Smearing bounds for a quantum plasma of three species

Point charges Z fill space on a rigid background of charge density −3/(4πr_s³), with Coulomb forces, in Hartree units. We bound the ground-state energy per particle, ε, at r_s = 0.03, 0.4, 1 and 5.

Species | Fixed share | Z | Mass | Statistics
A | 0.8 | 1 | 1 | Bose
B | 0.1 | 3 | 4 | Fermi, two flavours
C | 0.1 | 5 | 5 | Bose

Bounds are rounded outwards (lower ones down, upper ones up) unless marked ≈, and each species' trial energy is rounded up. Gaps come from the printed numbers.

Following Lieb and Narnhofer, smear each charge over a radius R, with a share Q(y) of it within yR. By Newton's theorem that lowers the repulsion, and with the self-energies Z²α/R added the electrostatic energy is positive. Here α = (1 + ∫₀¹Q²/y² dy)/2. The background costs ZβR²/(2r_s³) more, with β = ∫₀¹y² dQ. The best R = r_s∛(Zα/β) bounds the potential energy by −cZ^(5/3)/r_s, where c = (3/2)∛(α²β).

(a) The density ∝ (1 + 2y³)(1 − y⁴)/y has Q = (45/46)y² + (18/23)y⁵ − (15/46)y⁶ − (10/23)y⁹, so Q²/y² = (2025/2116)y² + (810/529)y⁵ − (675/1058)y⁶ + (324/529)y⁸ − (720/529)y⁹ + (225/2116)y¹⁰ − (360/529)y¹² + (150/529)y¹³ + (100/529)y¹⁶. Then 2α = 1 + 675/2116 + 135/529 − 675/7406 + 36/529 − 72/529 + 225/23276 − 360/6877 + 75/3703 + 100/8993 = 1805148/1285999, and β = 45/92 + 90/161 − 45/184 − 90/253 = 6345/14168. So ∛(α/β) = 1.162 and c ≤ 0.9064.

(b) The density ∝ y³(1 + y)(1 − y) has Q = 4y⁶ − 3y⁸, so Q²/y² = 16y¹⁰ − 24y¹² + 9y¹⁴. Then 2α = 1 + 16/11 − 24/13 + 3/5 = 864/715, and β = 3 − 12/5 = 3/5. So ∛(α/β) = 1.002 and c ≤ 0.9042.

(c) The density ∝ (1 + 4y²)(1 − y²) has Q = (35/38)y³ + (63/38)y⁵ − (30/19)y⁷, so Q²/y² = (1225/1444)y⁴ + (2205/722)y⁶ − (231/1444)y⁸ − (1890/361)y¹⁰ + (900/361)y¹². Then 2α = 1 + 245/1444 + 315/722 − 77/4332 − 1890/3971 + 900/4693 = 201950/154869, and β = 21/38 + 45/38 − 70/57 = 29/57. So ∛(α/β) = 1.086 and c ≤ 0.9004.

The uniform ball has α = β = 3/5 and c = 9/10, the best of these. Here ⟨Z^(5/3)⟩ = 0.8 + 0.1 × 6.2403 + 0.1 × 14.620 = 2.8860, which one radius for all would raise to ∛(⟨Z²⟩²⟨Z⟩) = ∛(4.2² × 1.6) = 3.0447. Ideal Fermi seas bound the kinetic energy by (0.1 × 0.043505)/r_s² ≈ 0.0043505/r_s². From above, fermions take the best of a Fermi sea, a polarized one and a polarized determinant of Gaussians on a bcc lattice while bosons take a Bogoliubov state or a bcc crystal of Gaussians. The species are either mixed but independent, or apart in neutral domains, and the table has each one's energy per particle.

r_s | 0.03 | 0.4 | 1 | 5
ε ≥, uniform balls of one radius | −86.51 | −6.824 | −2.736 | −0.5479
ε ≥, (a) | −82.37 | −6.513 | −2.612 | −0.5231
ε ≥, (b) | −82.16 | −6.497 | −2.606 | −0.5218
ε ≥, (c) | −81.79 | −6.470 | −2.595 | −0.5196
ε ≥, uniform balls with R ∝ ∛Z | −81.75 | −6.467 | −2.594 | −0.5194
A mixed | −4.40 (Bogoliubov) | −0.534 (Bogoliubov) | −0.239 (Bogoliubov) | −0.0536 (Bogoliubov)
B mixed | −6.20 (sea) | −5.772 (crystal) | −2.637 (crystal) | −0.5895 (crystal)
C mixed | −136.64 (crystal) | −18.906 (crystal) | −8.047 (crystal) | −1.7026 (crystal)
ε ≤, mixed | −17.80 | −2.895 | −1.259 | −0.2720
A apart | −5.28 (Bogoliubov) | −0.650 (Bogoliubov) | −0.293 (Bogoliubov) | −0.0668 (Bogoliubov)
B apart | 52.26 (sea) | −8.855 (crystal) | −4.286 (crystal) | −1.0019 (crystal)
C apart | −164.77 (Bogoliubov) | −26.814 (crystal) | −11.595 (crystal) | −2.4854 (crystal)
ε ≤, apart | −15.47 | −4.086 | −1.822 | −0.4021
best gap/(0.9⟨Z^(5/3)⟩/r_s) | 74% | 37% | 30% | 23%